Moment hierarchy for the spin-1/2 Heisenberg model on a modulated pyrochlore lattice, J = (1, −0.3)

Spins 1/2 sit on an infinite pyrochlore lattice with a periodic pattern of couplings. Its 3D cell has four sites (A1 to A3, B), and B(1,0,0) is B shifted by (1,0,0) cells. Each cell's twelve bonds form two symmetry classes:
class 1, J₁ = 1: A1–B, A1–B(1,0,0), A2–B, A2–B(1,0,1), A3–B, A3–B(1,−1,0) (making a connected net)
class 2, J₂ = −0.3: A1–A2, A1–A2(0,0,−1), A1–A3, A1–A3(0,1,0), A2–A3, A2–A3(0,1,1) (making sheets)
H = Σ J Sᵢ·Sⱼ counts each bond once, with ħ = 1. Bound the ground-state energy per site, e.

Bounds and proved ranges are rounded outwards (lower ends down, upper ends up), and a tiny safety margin can shift even round values. Gaps and percentages come from the printed numbers.

Let c₁, c₂ be the means of ⟨S·S⟩ over each class. Then e = 1.5 c₁ − 0.45 c₂. Squares give a first bound. Their four-spin terms cancel by S×S = iS, and an unbonded pair is given its extreme S·S.
Let S be B's spin, and L₁ the sum over A1, A1(−1,0,0), A2, A2(−1,0,−1), A3, A3(−1,1,0). For U = −4S − 0.5 L₁ + iS×L₁ and V = 2 + S·L₁,
  0 ≤ U†·U + V² = 16 + 14S·L₁ + L₁².
On average S·L₁ = 6c₁ and L₁² ≤ 9 + 12c₂, so 84c₁ + 12c₂ ≥ −25.
Multiplying by 1/56 gives e ≥ −0.44643 + R, with the remainder R = −0.66429 c₂ (rounded away from zero). Since c₂ ≤ 1/4, R ≥ −0.16608. So e ≥ −0.6126.

Any state bounds e from above. These repeat a unit along the given cell vectors, perhaps with commuting or disjoint gates on top, so that interval arithmetic can evaluate them on the infinite lattice.
optimized unit | repeated by | e ≤
four unentangled spins | (1,0,0) (0,1,0) (0,0,1) | −0.4875 + 10⁻⁶
four spins with 12 commuting gates exp(−iθSᶻSᶻ), one a bond, in local axes | (1,0,0) (0,1,0) (0,0,1) | −0.5850
one 16-site cluster | (1,1,1) (1,−1,1) (1,−1,−1) | −0.5572
one 16-site cluster joined by three 4-site gates | (2,−1,0) (0,1,2) (0,1,0) | −0.5896

The matrix ⟨P†Q⟩ over any list of operators is positive semidefinite in every state. A ground state averaged over symmetries keeps its energy, so entries can be equated under translations and 12 point operations, and many vanish or coincide by spin symmetries and time reversal. Optimizing over the remaining entries, or moments, is a semidefinite program, whose dual certificate is verified in interval arithmetic. Lists are centred on A1 and B, with 1 included, and reach is the sum of an operator's sites' distances from the centre, in bonds. For example, with A1, B, A2 as sites 0 to 2, the matrix's real part, summed over components, includes
P \ Q | S₀ | S₁ | S₂ | iS₀×S₁ | iS₀×S₂
S₀ | 3/4 | c₁ | c₂ | −c₁ | −c₂
S₁ | c₁ | 3/4 | c₁ | c₁ | 0
S₂ | c₂ | c₁ | 3/4 | 0 | c₂
iS₀×S₁ | −c₁ | c₁ | 0 | 3/8 − (1/2)c₁ | (1/2)c₁
iS₀×S₂ | −c₂ | 0 | c₂ | (1/2)c₁ | 3/8 − (1/2)c₂

rung | operators added (how many at each centre) | moments | e ≥ | relative gap to −0.5896 | uncertified c₁, c₂ | seconds
1 | Sᵢ to reach 1 (7+7) | 8 | −1.4626 | 148% | −0.750, 0.750 | <0.1
2 | Sᵢ to reach 3 (73+73) | 118 | −1.4626 | 148% | −0.750, 0.750 | <0.1
3 | Sᵢ·Sⱼ on bonds to reach 3 (30+30) | 197 | −0.6632 | 12% | −0.367, 0.250 | 0.1
4 | Sᵢ×Sⱼ on bonds to reach 4 (48+48) | 485 | −0.6143 | 4.2% | −0.338, 0.238 | 0.5
5 | rank-2 SᵢSⱼ on bonds to reach 3 (30+30) | 485 | −0.6143 | 4.2% | −0.338, 0.238 | 0.6
6 | products of spins two steps apart to reach 2 (81+81) | 995 | −0.5985 | 1.5% | −0.328, 0.237 | 2
7 | three-spin products to reach 2 (60+60) | 1399 | −0.5962 | 1.1% | −0.327, 0.236 | 3
8 | Sᵢ·Sⱼ on bonds to reach 5 (102+102); Sᵢ×Sⱼ on bonds to reach 6 (168+168); rank-2 SᵢSⱼ on bonds to reach 5 (102+102); three-spin products to reach 3 (140+140) | 4418 | −0.5931 | 0.59% | −0.325, 0.235 | 51
Rank 2 is the symmetric traceless part of the tensor product, and pairs two steps apart get all three products. Three-spin products live on connected triples, as Sᵢ(Sⱼ·Sₖ) and Sᵢ·(Sⱼ×Sₖ). The levels of a six-arm star require 6c₁ ≥ −2, but rungs 1, 2, 3, 4 and 5 have −4.500, −4.500, −2.202, −2.028 and −2.028. Rung 6 has −1.968.

Starting from rung 7's −0.5962, each group of operators is either dropped or extended by one shell, and the extensions' gains were used to choose rung 8:
operators | e ≥ if dropped | next reach (how many) | moments | e ≥ if extended
Sᵢ | −0.5993 | 4 (151+151) | 2463 | −0.5961
Sᵢ·Sⱼ on bonds | −0.5968 | 4 (48+48) | 1560 | −0.5961
Sᵢ×Sⱼ on bonds | −0.5991 | 5 (102+102) | 2366 | −0.5948
rank-2 SᵢSⱼ on bonds | −0.5962 | 4 (48+48) | 1560 | −0.5962
products of spins two steps apart | −0.5989 | 3 (189+189) | 2681 | −0.5959
three-spin products | −0.5985 | 3 (140+140) | 1866 | −0.5940
Dropping Sᵢ costs most, 0.0031 or 47% of that rung's gap. Of the extensions that were run, that of three-spin products gains most, 0.0022 or 33% of that rung's gap. Adding Sᵢ·Sⱼ on bonds gained 0.7994 at first, but only 0.0006 of that is lost by dropping them now.

Rung 8 raises the −0.6126 worked out above to −0.5931, with a separate certificate that isn't printed. So −0.5931 ≤ e ≤ −0.5896, which is 0.1021 to 0.1056 below the unentangled state's −0.4875. Quantum Monte Carlo on 864 sites at temperature 1/40 gives an uncertified −0.5906 ± 0.0001. Minimizing and maximizing a mean under rung 7 and e ≤ −0.5896 bounds it too.
symmetry-averaged mean | rung 8, uncertified | best trial state | proved range
c₁ | −0.325 | −0.323 | −0.327 to −0.320
c₂ | 0.235 | 0.234 | 0.225 to 0.243
S·S on A1–A2(1,0,0) (2 steps) | 0.237 | not run | 0.213 to 0.246
S·S on A1–A2(0,1,0) (2 steps) | 0.220 | not run | 0.177 to 0.239
S·S on A1–A1(1,−1,0) (3 steps) | 0.226 | not run | ≥ 0.162
S·S on A1–A1(0,1,1) (3 steps) | 0.224 | not run | ≥ 0.110
S·S on A1–A1(1,1,1) (4 steps) | 0.222 | not run | not run

At other values of J₂, rung 7 and a state with commuting gates, its repeating unit and angles chosen afresh for each row, give these bounds, beside the rung's uncertified means:
J₂ | e ≥ | e ≤ | relative gap | c₁ | c₂ | S·S on A1–A2(1,0,0)
−0.9 | −0.8104 | −0.7976 | 1.6% | −0.32 | 0.24 | 0.24
−0.7 | −0.7387 | −0.7264 | 1.7% | −0.33 | 0.24 | 0.24
−0.5 | −0.6672 | −0.6555 | 1.8% | −0.33 | 0.24 | 0.24
−0.1 | −0.5256 | −0.5149 | 2.1% | −0.33 | 0.23 | 0.24
0.1 | −0.4556 | −0.4454 | 2.3% | −0.33 | 0.23 | 0.24
0.5 | −0.4234 | −0.3356 | 26% | −0.19 | −0.18 | 0.05